Relaxation rate of a birth–death process with mate-limited reproduction

A count n = 0, 1, 2, … rises by one at rate b(n) = 40/(n + 6) + 3n²/(n + 4) (self-repressed production + mate-limited reproduction) and falls by one at rate d(n) = 0.2n(n − 1)(n − 2) + 4 min(n, 2) (three-body loss + service). Bound the generator's gap Δ, with no cut-off on n.

Bounds are rounded outwards (lower ones down, upper ones up), and the constant B in Hardy's inequality is rounded up. Percentages come from the printed bounds.

For any observable f, the differences f(n+1) − f(n) decay under a tridiagonal matrix whose row n is −d(n), a(n) = b(n) + d(n+1), −b(n+1). Constants drop out, so its lowest level is Δ. A positive trial vector with successive ratios v(n) gives Chen's Barta-type bound Δ ≥ inf κ(n), κ = a(n) − d(n)/v(n−1) − b(n+1)v(n).
With v = 1, κ = (3n⁶ + 63n⁵ + 456n⁴ + 1047n³ − 1639n² − 7170n + 1480)/[5(n + 7)(n + 5)(n + 6)(n + 4)] for n ≥ 2, and runs 4.35, 116/35, −32/315, 1.90, 5.23, 541/55, …. Its least value is at n = 2, and gives no bound.

From π(n+1)/π(n) = b(n)/d(n+1), the equilibrium π runs 0.163, 0.272, 0.215, 0.164, 0.106, 0.053, 0.020, 0.0056, …, with median 2. Hardy's inequality gives Δ ≥ 1/(4B), where B is the largest product of a tail's probability and the resistance Σ1/(πb) between it and the median. From the unrounded π, the largest on each side are 0.436 × 0.582 for n ≤ 1 and 0.186 × 1.40 for n ≥ 4. So Δ ≥ 1/(4 × 0.261) ≥ 0.957.

To force κ ≥ x, take p(n) = b(n+1)v(n) from the pivots p(n) = a(n) − x − b(n)d(n)/p(n−1). Long values of b, d and a are shown to five digits, but used unrounded:
n | b | d | a | p at x = 2.86, rounded down | at 2.87, up
0 | 20/3 | 0 | 32/3 | 7.806 | 7.797
1 | 221/35 | 4 | 501/35 | 8.218 | 8.205
2 | 7 | 8 | 16.2 | 6.525 | 6.505
3 | 523/63 | 9.2 | 6647/315 | 6.536 | 6.491
4 | 10 | 12.8 | 30 | 7.556 | 7.411
5 | 395/33 | 20 | 1451/33 | 9.427 | 8.798
6 | 212/15 | 32 | 962/15 | 13.29 | 9.858
7 | 2351/143 | 50 | 91.641 | 26.92 | 5.384
8 | 132/7 | 75.2 | 4468/35 | – | −138.5
As p(7) ≥ b(8), continue with v = 1. Then κ(8 + j) − 2.86 ≥ (30j⁶ + 2070j⁵ + 58417j⁴ + 859068j³ + 6898717j² + 28418138j + 46254120)/[50(j + 12)(j + 14)(j + 15)(j + 13)] ≥ 0, so Δ ≥ 2.86. The pivot −138.5 shows that a finite block has a level at or below 2.87, so Δ ≤ 2.87.

The same two tests, with x optimized:
pivots kept | tail v | Δ ≥ | Δ ≤ | width over the best upper bound | seconds
2 | 1 | none | 7.15 | – | 0.3
3 | 1 | 1.90 | 4.94 | 106% | 0.3
5 | 1 | 2.46 | 3.18 | 25% | 0.3
6 | 1 | 2.770 | 2.960 | 6.6% | 0.3
8 | 1 | 2.8649 | 2.8713 | 0.22% | 0.3
9 | 1 | 2.86707 | 2.86793 | 0.030% | 0.3
11 | 1 | 2.86735 | 2.86737 | <0.001% | 0.3

So 2.86735 ≤ Δ ≤ 2.86737, a width of under 0.001% of the upper bound. Hardy reaches 33% of that bound. The test function n has ⟨b⟩/Var n ≈ 7.77/2.50, about 1.08 times that bound (uncertified).